Second-order perturbation theory made rigorous: a lower bound on the ²P energy of In⁴⁴⁺

In In⁴⁴⁺, N = 5 electrons move around a fixed nucleus of charge Z = 49. In atomic units their nonrelativistic Hamiltonian is H = Σ h_i + Σ 1/r_ij, with h = −½∇² − Z/r and the second sum over the 10 pairs. We bound E, the lowest energy with total spin S = 1/2, orbital angular momentum L = 1 and even parity, in the continuum and not just in a basis set. H conserves those and the z components of S and L, so we fix them all. States and levels of H always mean those of this sector. Working is shown rounded, but the final bounds have been verified in interval arithmetic from the exact integrals. Bounds on E are rounded outwards, and the windows between them come from the printed numbers. Some other working uses unrounded values, so its last digits may not match, and a number printed as zero may only be small.

Shells and pairs
The levels of h are −Z²/2n², which is −1200.5 for the K shell (1s) and −300.125 for the L shell (2s and 2p). Call everything orthogonal to them external, or X. There h ≥ −Z²/18 = −133.4. The lowest occupation of the shells is K²L³, with a one-electron energy of −(11/8)Z² = −3301.375. Its only ²P term comes from the configuration 1s² 2s 2p². Call it Φ. Here are the hydrogenic pair states ψ, with the mean number of pairs that Φ has in each. The last column is the squared norm of the part of ψ/r₁₂ in which both electrons are external.
pair | number | ⟨r₁₂⟩ | ⟨1/r₁₂⟩ | both external
1s² ¹S | 1 | 0.04464 | 30.62 | 460
1s2s ¹S | 1/2 | 0.1259 | 11.36 | 87.3
1s2s ³S | 3/2 | 0.1278 | 9.209 | 2.37
1s2p ¹P° | 1 | 0.1043 | 12.73 | 45.3
1s2p ³P° | 3 | 0.1098 | 11.06 | 10.5
2s² ¹S | 0 | 0.1728 | 7.369 | –
2s2p ¹P° | 3/2 | 0.1373 | 9.379 | 30.8
2s2p ³P° | 1/2 | 0.1818 | 6.508 | 3.82
2p² ¹S | 0 | 0.1394 | 10.62 | –
2p² ³P | 1 | 0.1473 | 8.039 | 8.66
2p² ¹D | 0 | 0.1442 | 9.073 | –
The pairs 2s² ¹S and 2p² ¹S have the same symmetry. The element between them is 0.03852 for r₁₂.

The upper bound
Summed over the pairs, the repulsion is 30.62 + (1/2)·11.36 + (3/2)·9.209 + 12.73 + 3·11.06 + (3/2)·9.379 + (1/2)·6.508 + 8.039 = 121.4, so the hydrogenic state has the energy −3180.0. With Z − q in place of Z in its orbitals, it has −(11/8)(Z² − q²) + 2.477(Z − q). That is least at q = 0.901, and gives E ≤ −3181.0. Hydrogenic orbitals with the separate charges 48.6 for 1s, 47.5 for 2s and 46.8 for 2p, made orthogonal in order of n, give E ≤ −3181.8.

Floors under the other states
Bazley's inequality says that 1/r₁₂ ≥ Π(Π r₁₂ Π)⁻¹Π for any projector Π on pair states. For each pair we may choose Π according to where the other electrons are, since that commutes with everything that acts on the pair. Take Π to project on the KK, KL or LL pair states, whichever makes the number of K electrons 2. The resulting Hamiltonian conserves the occupation of the shells. With two K electrons, each pair within the K and L shells keeps a repulsion of 1/⟨r₁₂⟩. The exception is 2s² ¹S with 2p² ¹S, whose 2 × 2 matrix has to be inverted. That gives them 6.169 and 7.643, with −1.704 between them. All other pairs keep nothing.

In K²L²X, the K and L electrons must have spin 0 or 1. Of such terms, 1s² 2s² with 1s² 2p² ¹S keeps the least repulsion, 22.40 + 7.941 + 3·7.826 + 6.169 = 60.0 in 1s² 2s², likewise 67.0 in 1s² 2p², and −1.7 between them. The lower eigenvalue of that matrix is 59.6. In the same way, each other occupation that occurs in the sector has a floor under its energy.
occupation | one-electron energy ≥ | lowest term | repulsion kept | floor
K²L²X | −3134.6 | 1s² 2s² with 1s² 2p² ¹S | 59.6 | −3075.0
K²LX² | −2967.9 | 1s² 2s ²S | 38.1 | −2929.8
KL⁴ | −2401.0 | – | 0 | −2401.0
KL³X | −2234.3 | – | 0 | −2234.3
KL²X² | −2067.5 | – | 0 | −2067.5
L⁵ | −1500.6 | – | 0 | −1500.6
L⁴X | −1333.9 | – | 0 | −1333.9
L³X² | −1167.2 | – | 0 | −1167.2
Of the remaining occupations that symmetry doesn't rule out, K²X³ has the lowest floor, −2778.8.
Φ itself keeps a repulsion of 95.5, for an energy of −3205.9. So far, then, E ≥ −3205.9.

Treating Φ exactly
We needn't give up any repulsion in Φ. Let μ = ⟨Φ|H|Φ⟩ = −3180.0, and let R = (H − μ)Φ be the residual. Divide the states orthogonal to Φ into parts, such that H is at least the operator that equals μ + g_c on part c, and let w_c be the squared norm of R in that part. For a state aΦ + Σ χ_c, completing the square in each χ_c gives
⟨H − μ + x⟩ ≥ x|a|² + Σ [2 Re(a⟨χ_c|R⟩) + (x + g_c)|χ_c|²] ≥ [x − Σ w_c/(x + g_c)]|a|².
So E ≥ μ − x whenever every x + g_c is positive and x ≥ Σ w_c/(x + g_c). This is the Feshbach–Schur, or Löwdin, bound. Each gap g_c is a floor less μ.

Since Φ is an eigenstate of Σ h_i, R is just the part of (Σ 1/r_ij)Φ that is orthogonal to Φ. Its weight in KL²X² is (1/2)·87.3 + (3/2)·2.37 + 45.3 + 3·10.5 = 124. Its weight in K²L²X can be estimated from the spherical mean Y(r) of the potential that an outer electron feels from the others. The external part of Y times its orbital has a squared norm of ⟨Y²⟩ less the part within K and L, which is 1651 − 1421 = 229 for 2s and 1863 − 1651 = 212 for 2p. That adds up to 653 over the outer electrons, and with exchange and the other moves it is 527. Its whole squared norm is the variance σ² = 1442, and the lowest gap is g = 104.9. Temple's inequality would give x = σ²/g = 13.7. Our inequality with a single part needs x(x + 104.9) = 1442, or x = 12.3. But not all of R lies at the lowest floor. With one part for each occupation, x = 5.6:
part | weight w | gap g | w/(x + g)
K²L²X | 527 | 104.9 | 4.8
K²LX² | 56.8 | 250.2 | 0.2
KL⁴ | 57.1 | 779.0 | 0.1
KL³X | 198 | 945.7 | 0.2
KL²X² | 124 | 1112 | 0.1
L⁵ | 0.700 | 1679 | 0.0
L⁴X | 18.1 | 1846 | 0.0
L³X² | 460 | 2013 | 0.2

Step 1
We can divide a part further by the hydrogenic shell n of its external electrons, counting the continuum as n = ∞. Beyond shell n, each has h ≥ −Z²/2(n + 1)². At each step we try separating the next shell wherever we can, as far as n = 4 for one external electron and n = 3 for two.

Fixing the angular momentum l of a lone external electron fixes the parity of the others and limits their L, which can rule out their lowest term. In each part of K²L²X that isn't yet divided by l, we try separating the l with the most weight among those that would raise the floor.

The Hamiltonian H′ behind the floors discards D = H − H′ ≥ 0, whose mean in Φ is Δ = 121.4 − 95.5 = 25.9. With P = |Φ⟩⟨Φ|, our bound amounts to dropping (1 − P)D(1 − P). If we drop (1 − τP)D(1 − τP) instead, R is multiplied by τ, and Φ loses (1 − τ)²Δ. Writing s = Σ w_c/(x + g_c), the condition becomes x ≥ (1 − τ)²Δ + τ²s, which at the best τ is x ≥ sΔ/(s + Δ).

Of the seven divisions that we try, we list the best two.
try | x falls by
separate n = 3 in K²L²X | 1.1
separate l = 1 in K²L²X | 0.1
use the discarded repulsion | 1.0
So we separate n = 3 in K²L²X. Then x = 4.5, with:
part | weight w | gap g | w/(x + g)
K²L²X with n = 3 for X | 170 | 104.9 | 1.6
K²L²X with n ≥ 4 for X | 357 | 163.3 | 2.1

Step 2
The floors don't need any repulsion in Φ. So where Π would put a pair's electron back in the L shell to make K²L³, we can instead project on pairs with that electron in shell n = 3. The largest eigenvalue of r₁₂ is under 13.62/Z with a K partner and 16.81/Z with an L partner, so that shell's floor in K²L²X rises by 49(2/13.62 + 2/16.81) = 13.0. But Φ then keeps only its KK repulsion, so Δ grows to 99.0.

Of the eight divisions that we try, we list the best one.
try | x falls by
separate n = 4 in K²L²X | 0.2
let the n = 3 electron of K²L²X feel the repulsion | 0.2
use the discarded repulsion | 0.7
So we use the discarded repulsion. Then x = 3.9, with s = 4.6.

Step 3
Of the eight divisions that we try, we list the best three.
try | x falls by
separate l = 1 in K²L²X with n = 3 for X | 0.0
separate n = 4 in K²L²X | 0.2
separate n = 3 in K²LX² | 0.0
let the n = 3 electron of K²L²X feel the repulsion | −0.3
We keep a try only if it lowers x by at least 0.2, before rounding. Here none does, so we stop.

The proof
Take x = 3.9. The lowest gap of any state is 104.9, so every x + g_c is positive, and Σ w_c/(x + g_c) = 169.98/108.83 + 356.75/167.19 + 56.783/254.09 + 57.131/782.88 + 198.47/949.62 + 124.12/1116.4 + 0.69966/1683.3 + 18.061/1850.0 + 459.99/2016.7 = 4.55. With Δ = 25.91, that makes sΔ/(s + Δ) = 3.87 ≤ x. So E ≥ μ − 3.9, with μ ≥ −3180.0.

Result
−3183.9 ≤ E ≤ −3181.8. The window of 2.1 is 1.7% of the hydrogenic state's repulsion, where Bazley's inequality alone left 24.1. For comparison, we try the hydrogenic states of six other terms, each at its best q. Two come out below our window, and the higher of those is 1s² 2s 2p² ⁴P. It has a repulsion of 2.390Z, so with q = 0.869 its energy is at most −3185.3. That proves that the lowest ²P state lies at least 1.4 above the lowest ⁴P state.